Which occupied and virtual blocks of T1 and T2 matter: 6 electrons in 5 orbitals of formaldoxime with its C–N–O angle at 95°

Formaldoxime (CH₃NO, SMILES C=NO), with its C–N–O angle set to 95°. Bond lengths in Å: C–N 1.26; N–O 1.39. We keep 6 electrons in 5 localized RHF/cc-pVDZ orbitals, and freeze the other 18. Filled in the mean field: 1 = σ(N–O), 2 = sp(N), 3 = π(C–N). Empty: 4 = π*(C–N), 5 = σ*(N–O).

H = Σ h_pq E_pq + ½ Σ (pq|rs)(E_pq E_rs − δ_qr E_ps), where E_pq = a_p†a_q + b_p†b_q, and a and b annihilate up and down electrons. Our bounds are for this finite model, defined by these rounded integrals, with h_pq = h_qp, (pq|rs) = (qp|rs) = (rs|pq) and all others zero. All energies are in millihartree.
h11 = −3474, h22 = −3273, h33 = −2747, h44 = −2369, h55 = −2666, h12 = −180, h15 = −388, h25 = −67, h34 = 557
(11|11) = 790, (11|22) = 481, (11|33) = 425, (11|44) = 417, (11|55) = 710, (22|22) = 777, (22|33) = 484, (22|44) = 482, (22|55) = 552, (33|33) = 516, (33|44) = 508, (33|55) = 454, (44|44) = 533, (44|55) = 449, (55|55) = 712
(12|12) = 24, (13|13) = 14, (14|14) = 11, (15|15) = 200, (23|23) = 41, (24|24) = 50, (25|25) = 52, (34|34) = 154, (35|35) = 16, (45|45) = 18
(11|12) = 28, (11|15) = −47, (11|25) = 59, (11|34) = −108, (22|12) = 19, (22|15) = 146, (22|25) = −11, (22|34) = −173, (33|12) = 3, (33|15) = 94, (33|25) = −7, (33|34) = −49, (44|12) = 6, (44|15) = 90, (44|25) = −1, (44|34) = −21, (55|12) = 20, (55|15) = 12, (55|25) = 37, (55|34) = −133
(12|15) = 19, (12|25) = 31, (12|34) = −14, (13|14) = −11, (13|23) = 8, (13|24) = −10, (13|35) = 13, (13|45) = −14, (14|23) = −9, (14|24) = 11, (14|35) = −12, (14|45) = 13, (15|25) = −9, (15|34) = −57, (23|24) = −43, (23|35) = 8, (23|45) = −10, (24|35) = −10, (24|45) = 12, (25|34) = −8, (35|45) = −16

We want the energy E of the lowest singlet to within 0.5, using only some blocks of the three-index conditions. A block takes each factor from one class of the mean field's orbitals: occupied (o), {1,2,3}; virtual (v), {4,5}. The variational 2-RDM (two-electron reduced density matrix) lower bound, or bootstrap, is a semidefinite program. Its unknowns are the one- and two-body moments (expectation values), and it minimizes ⟨H⟩ under conditions that the true state meets. The moments that it finds, the minimizer, need not be those of any state. They can be taken real, and averaged over spin rotations and the changes of orbitals' signs that leave H unchanged. We start with the sum rules ⟨N⟩ = 6, ⟨E_pq N⟩ = 6⟨E_pq⟩ and ⟨S²⟩ = 0, and with ⟨O†O⟩ ≥ 0 for every O that removes two electrons (the P condition), adds two (Q) or moves one (G). At each step we try further conditions, shortlist them, and from that list keep the cheapest that meets the target, or else the cheapest that gains at least nine tenths as much as the best. A new block can be a matrix of its own, or share one with other blocks, which adds the entries between them. If it joins the last matrix that we kept, we count only the rise in cost.

For orbital 1, say, α1 = a1†a1, β1 = b1†b1, α1′ = 1 − α1, n1 = E11, m1 = 2 − n1, S1 is its spin, and z1 and d1 project on zero and double occupation. A configuration lists the number of electrons in each orbital. The upper bound comes from a truncated configuration-interaction (CI) trial state, here CI in the configurations 22200, 22020, 02202, 12111, 20220, 20202, 11202, 02022, 22110, 21111, 12201 and 22002, at −11563.46. Its main configurations, with their weights rounded down, are 22200 94.6%, 22020 3.6%, 02202 1.0%, 12111 0.25%, 20220 0.10%, 20202 0.08%. We build several such states with the help of full CI, which is affordable here, and pick one with a small error. Full CI also guides the search, by showing how much is left to gain. Numbers are computed in floating point unless they are called proved. Proved bounds are rounded outwards. Unproved energies and gains can be off by 1 in their last digit, as we round them so that they add up. Working uses the printed numbers, an expectation value given without working uses the unrounded moments, and a 0 may be a small number rounded.

Step 1. P, Q and G give −11566.54, which leaves a gap of 3.08. We show a few of the moments, rounded, in units of 10⁻⁴. We mostly pick ones that differ a lot from the trial state's, or that a test below depends on.
moment | meaning | trial state | minimizer
d5 | σ*(N–O) doubly occupied | 123 | 139
m1n4 | holes in σ(N–O) times electrons in π*(C–N) | 45 | 136
m1n5 | holes in σ(N–O) times electrons in σ*(N–O) | 471 | 531
n4n5 | electrons in π*(C–N) times electrons in σ*(N–O) | 48 | 168
E21² | a pair from σ(N–O) to sp(N) | 60 | 86
E31E54 | electrons from σ(N–O) to π(C–N) and from π*(C–N) to σ*(N–O) | 249 | 409
E41E53 | electrons from σ(N–O) to π*(C–N) and from π(C–N) to σ*(N–O) | −6 | 418
Against the trial state, the minimizer changes the terms of H that move no electrons by +4.5. Among the others, it saves most on moving two electrons from σ(N–O) and π(C–N) to π*(C–N) and σ*(N–O) (−2.0), then a pair from σ(N–O) to σ*(N–O) (−1.6), then a pair from sp(N) to σ*(N–O) (−1.2).
With K = n4 + n5 electrons excited, ⟨K(K − 1)⟩/⟨K⟩ would be 1 for double excitations alone. It is 1.03 in the trial state and 1.24 in the minimizer, whose excitations come in larger bunches.

To find the numbered tests, we scan thousands of simple three-index inequalities at the minimizer, and pick a few that it breaks, favouring short ones with a large estimated gain.

Erdahl's T2 condition is ⟨O†O + OO†⟩ ≥ 0 for any sum O of products of a creator followed by two annihilators. The three-body terms cancel.
(1) This tests the amplitude for moving two electrons from σ(N–O) and π*(C–N) to π(C–N) and σ*(N–O) with the T2 operators u = b5†a1a5, v = b4†a3a5 and w = b5†a3a4, writing (u,v) for ⟨u†v + vu†⟩.
(u,u) = ⟨α1α5β5′ + α1′α5′β5⟩ = ⟨½ n5 − d5 + ⅔ S1·S5⟩ = ½(299) − 139 + ⅔(−10) ≈ 3.8
(v,v) = ⟨α3β4′α5 + α3′β4α5′⟩ = ⟨½ n5 + ¼ m3n4 − ¼ m3n5 − ¼ n4n5 + ⅓ S3·S4 + ⅓ S3·S5 + ⅓ S4·S5⟩ = ½(299) + ¼(1602) − ¼(122) − ¼(168) + ⅓(−13) + ⅓(7) + ⅓(−14) ≈ 471
(w,w) = ⟨α3α4β5′ + α3′α4′β5⟩ = ⟨½ n4 − ¼ m3n4 + ¼ m3n5 − ¼ n4n5 + ⅓ S3·S4 + ⅓ S3·S5 + ⅓ S4·S5⟩ = ½(859) − ¼(1602) + ¼(122) − ¼(168) + ⅓(−13) + ⅓(7) + ⅓(−14) ≈ 10.8
(u,v) = ⟨−a3†b5†b4a1⟩ = ⟨−⅓ E31E54 − ⅙ E51E34⟩ = −⅓(409) − ⅙(−288) ≈ −88
(u,w) = ⟨a1†a5†a4a3⟩ = ⟨⅙ E13E54 − ⅙ E53E14⟩ = ⅙(10) − ⅙(8) ≈ 0.3
(v,w) = ⟨−a5†b5†b4a4⟩ = ⟨−½ E54²⟩ = −½(57) = −28.5
For O = 5u + v + w, (O,O) = 25(3.8) + 471 + 10.8 + 10(−88) + 10(0.3) + 2(−28.5) ≈ −357, which is impossible. The trial state gives 197.

T1 is like T2, but for products of three annihilators.
(2) This tests the amplitude for moving a pair from σ(N–O) to sp(N) with the T1 operators u = a1b1a5 and v = a2b2a5.
(u,u) = ⟨α1β1α5 + α1′β1′α5′⟩ = ⟨½ n5 + z1 − ½ m1n5⟩ = ½(299) + 118 − ½(531) = 2
(v,v) = ⟨α2β2α5 + α2′β2′α5′⟩ = ⟨½ n5 + z2 − ½ m2n5⟩ = ½(299) + 35 − ½(93) = 138
(u,v) = ⟨a2†b2†b1a1⟩ = ⟨½ E21²⟩ = ½(86) = 43
For O = 4u − v, (O,O) = 16(2) + 138 − 8(43) = −174, which is impossible. The trial state gives 66.

A condition's cost is its number of Lagrange multipliers: one for an equation or inequality, and r(r + 1)/2 for each spin block with r rows, which makes 1000 for P, Q and G. Its least eigenvalue is that of its matrix at the current minimizer, in the moments' units, with a row for each distinct product of operators. Its gain is the rise in the bound when we add it and solve again.
condition | cost | least eigenvalue | gain
T1 on ooo | 37 | 9459 | 0.00
T1 on oov | 192 | −22 | 0.86
T1 on ovv | 84 | −18 | 0.17
T1 on vvv | 3 | 9488 | 0.00
T2 on o†oo | 423 | −4.7 | 0.12
T2 on o†ov | 837 | −18 | 1.07
T2 on o†vv | 84 | 9458 | 0.00
T2 on v†oo | 192 | 9453 | 0.00
T2 on v†ov | 378 | −23 | 0.67
T2 on v†vv | 39 | 0.94 | 0.00
We keep T2 on o†ov, and the gap falls to 2.01.

Step 2.
moment | meaning | trial state | minimizer
d5 | σ*(N–O) doubly occupied | 123 | 134
m1n4 | holes in σ(N–O) times electrons in π*(C–N) | 45 | 96
m3n4 | holes in π(C–N) times electrons in π*(C–N) | 1527 | 1585
n4n5 | electrons in π*(C–N) times electrons in σ*(N–O) | 48 | 120
E41E53 | electrons from σ(N–O) to π*(C–N) and from π(C–N) to σ*(N–O) | −6 | 215

(3) This tests the amplitude for moving an electron from π(C–N) to π*(C–N) with the T2 operators u = b5†a4a5, v = b1†a1a4 and w = b4†a3a4.
(u,u) = ⟨α4α5β5′ + α4′α5′β5⟩ = ⟨½ n5 − d5 + ⅔ S4·S5⟩ = ½(300) − 134 + ⅔(−18) = 4
(v,v) = ⟨α1β1′α4 + α1′β1α4′⟩ = ⟨½ m1 − z1 + ⅔ S1·S4⟩ = ½(268) − 113 + ⅔(8) ≈ 26.3
(w,w) = ⟨α3α4β4′ + α3′α4′β4⟩ = ⟨½ n4 − d4 + ⅔ S3·S4⟩ = ½(843) − 403 + ⅔(−16) ≈ 7.8
(u,v) = ⟨a1†b5†b1a5⟩ = ⟨−⅔ S1·S5⟩ = −⅔(−13) ≈ 8.7
(u,w) = ⟨a5†b4†b5a3⟩ = ⟨⅙ E43n5 + ⅓ E53E45⟩ = ⅙(48) + ⅓(9) = 11
(v,w) = ⟨−a1†b4†b1a3⟩ = ⟨⅙ E43m1 − ⅓ E41E13⟩ = ⅙(45) − ⅓(15) = 2.5
For O = 2u − v − w, (O,O) = 4(4) + 26.3 + 7.8 − 4(8.7) − 4(11) + 2(2.5) = −23.7, which is impossible. The trial state gives 8.5.

(4) This tests the amplitude for moving a pair from sp(N) to π(C–N) with the T1 operators u = a3b3a4, v = a3a4b4 and w = a2b2a4.
(u,u) = ⟨α3β3α4 + α3′β3′α4′⟩ = ⟨½ n4 + z3 − ½ m3n4⟩ = ½(843) + 384 − ½(1585) = 13
(v,v) = ⟨α3α4β4 + α3′α4′β4′⟩ = ⟨½ m3 + d4 − ½ m3n4⟩ = ½(812) + 403 − ½(1585) = 16.5
(w,w) = ⟨α2β2α4 + α2′β2′α4′⟩ = ⟨½ n4 + z2 − ½ m2n4⟩ = ½(843) + 28 − ½(90) = 404.5
(u,v) = ⟨b4†b3α3′ − b4†b3α4⟩ = ⟨−½ E43n4 + ½ E43m3⟩ = −½(−84) + ½(−70) = 7
(u,w) = ⟨a3†b3†b2a2⟩ = ⟨½ E32²⟩ = ½(155) = 77.5
(v,w) = ⟨−a3†b4†b2a2⟩ = ⟨−½ E32E42⟩ = −½(19) = −9.5
For O = 5u − 2v − w, (O,O) = 25(13) + 4(16.5) + 404.5 − 20(7) − 10(77.5) + 4(−9.5) = −157.5, which is impossible. The trial state gives 56.

From here on we list a block on its own only if its least eigenvalue is negative, and among the six lowest for single blocks. We try only a few shared matrices: up to five that add a block to the last matrix that we kept and, from step 3, up to two that pair new blocks of the other type, T1 or T2. Where there are more to choose from, we compare their least eigenvalues, and favour low ones. We solve with 14 conditions, and list 9.
condition | cost | least eigenvalue | gain
T1 on oov | 192 | −4.8 | 0.19
T1 on ovv | 84 | −1.3 | 0.00
T2 on o†oo | 423 | −0.46 | 0.01
T2 on v†ov | 378 | −7.9 | 0.10
T2 on o†ov and o†oo in one matrix | 1557 | −9.1 | 0.34
T2 on o†ov and o†vv in one matrix | 570 | −1.4 | 0.12
T2 on o†ov and v†oo in one matrix | 948 | −7.0 | 0.58
T2 on o†ov and v†ov in one matrix | 1458 | −17 | 0.81
T2 on o†ov and v†vv in one matrix | 363 | −10 | 0.23
The last addition has cut the gain of T1 on ovv from 0.17 to 0.00. We keep T2 on o†ov and v†ov in one matrix, and the gap falls to 1.20.

Step 3.
moment | meaning | trial state | minimizer
m3n4 | holes in π(C–N) times electrons in π*(C–N) | 1527 | 1586
m3n5 | holes in π(C–N) times electrons in σ*(N–O) | 50 | 85
n4n5 | electrons in π*(C–N) times electrons in σ*(N–O) | 48 | 105
E43² | a pair from π(C–N) to π*(C–N) | −3782 | −3842
E13E54 | electrons from π(C–N) to σ(N–O) and from π*(C–N) to σ*(N–O) | 6 | 11

(5) This tests the amplitude for moving a pair from sp(N) to π(C–N) with the T1 operators u = a3b3a4, v = a2b2a4 and w = b1a3a5.
(u,u) = ⟨α3β3α4 + α3′β3′α4′⟩ = ⟨½ n4 + z3 − ½ m3n4⟩ = 10
(v,v) = ⟨α2β2α4 + α2′β2′α4′⟩ = ⟨½ n4 + z2 − ½ m2n4⟩ = 405
(w,w) = ⟨β1α3α5 + β1′α3′α5′⟩ = ⟨½ n5 + ¼ m1m3 − ¼ m1n5 − ¼ m3n5 − ⅓ S1·S3 − ⅓ S1·S5 + ⅓ S3·S5⟩ = 29
(u,v) = ⟨a3†b3†b2a2⟩ = ⟨½ E32²⟩ = 65
(u,w) = ⟨−a5†b1†b3a4⟩ = ⟨−⅓ E13E54 − ⅙ E53E14⟩ = −3
(v,w) = 0
For O = 19u − 3v + 2w, (O,O) = 361(10) + 9(405) + 4(29) − 114(65) + 76(−3) − 12(0) = −267, which is impossible. The trial state gives 174.

We solve with 14 conditions, and list 7.
condition | cost | least eigenvalue | gain
T1 on oov | 192 | −1.9 | 0.04
T2 on o†ov, v†ov and o†oo in one matrix | 2313 | −5.9 | 0.46
T2 on o†ov, v†ov and o†vv in one matrix | 894 | −2.4 | 0.20
T2 on o†ov, v†ov and v†oo in one matrix | 1452 | −6.4 | 0.49
T2 on o†ov, v†ov and v†vv in one matrix | 579 | −1.8 | 0.08
T1 on ooo and ovv in one matrix | 220 | −9.7 | 0.30
T1 on ooo and oov in one matrix | 379 | −2.9 | 0.09
We keep T2 on o†ov, v†ov and v†oo in one matrix, and the gap falls to 0.71.

Step 4.
moment | meaning | trial state | minimizer
m2 | holes in sp(N) | 47 | 55
n4 | electrons in π*(C–N) | 801 | 815
n5 | electrons in σ*(N–O) | 275 | 289
E51² | a pair from σ(N–O) to σ*(N–O) | −2069 | −2088
E51E43 | electrons from σ(N–O) to σ*(N–O) and from π(C–N) to π*(C–N) | 871 | 919
Against the trial state, the minimizer changes the terms of H that move no electrons by +1.76. Among the others, it saves most on moving two electrons from σ(N–O) and π(C–N) to π*(C–N) and σ*(N–O) (−0.50), then a pair from σ(N–O) to σ*(N–O) (−0.38), then a pair from sp(N) to σ*(N–O) (−0.32).

We solve with 12 conditions, and list 6.
condition | cost | least eigenvalue | gain
T1 on oov | 192 | −0.37 | 0.00
T2 on o†ov, v†ov, v†oo and o†oo in one matrix | 2853 | −2.9 | 0.13
T2 on o†ov, v†ov, v†oo and o†vv in one matrix | 1128 | −0.79 | 0.06
T2 on o†ov, v†ov, v†oo and v†vv in one matrix | 735 | −1.6 | 0.09
T1 on ooo and ovv in one matrix | 220 | −2.3 | 0.06
T1 on oov and ovv in one matrix | 510 | −1.1 | 0.02
We keep T2 on o†ov, v†ov, v†oo and o†oo in one matrix, and the gap falls to 0.58.

Step 5. The unit is now 10⁻⁵.
moment | meaning | trial state | minimizer
m2 | holes in sp(N) | 468 | 522
n5 | electrons in σ*(N–O) | 2750 | 2848
m1m3 | holes in σ(N–O) times holes in π(C–N) | 451 | 347
E51² | a pair from σ(N–O) to σ*(N–O) | −20691 | −20881
E51E43 | electrons from σ(N–O) to σ*(N–O) and from π(C–N) to π*(C–N) | 8705 | 9114

We solve with 10 conditions, and list 4.
condition | cost | least eigenvalue | gain
T2 on o†ov, v†ov, v†oo, o†oo and o†vv in one matrix | 1479 | −45 | 0.15
T2 on o†ov, v†ov, v†oo, o†oo and v†vv in one matrix | 969 | −14 | 0.12
T1 on ooo and ovv in one matrix | 220 | −5.0 | 0.01
T1 on oov and ovv in one matrix | 510 | 1.1 | 0.00
We keep T2 on o†ov, v†ov, v†oo, o†oo and v†vv in one matrix, and the gap falls to 0.46.

T2′ extends T2 by letting each of its two squares add its own single annihilators, on any of the same orbitals, to O.
These five additions cost 7569, and meet the target. For comparison, P, Q and G would leave 1.15 with all of T1 at a cost of 875, or 0.41 with all of T2′ at a cost of 10455.

For the conditions that we kept, the Lagrange multipliers write H as a constant plus terms with nonnegative expectation values (a sum-of-squares certificate, too long to print). Rounding them and the trial state, checking in exact arithmetic and rounding the result outwards proves −11563.92 ≤ E ≤ −11563.45.
Evaluating the certificate in the trial state shows where the remaining gap is, rounded so as to add up: 0.06 in Q, 0.05 in G and 0.35 in T2 on o†ov, v†ov, v†oo, o†oo and v†vv in one matrix. The other condition has under 0.01. Full CI gives −11563.83, so 0.37 of the gap is the trial state's own error.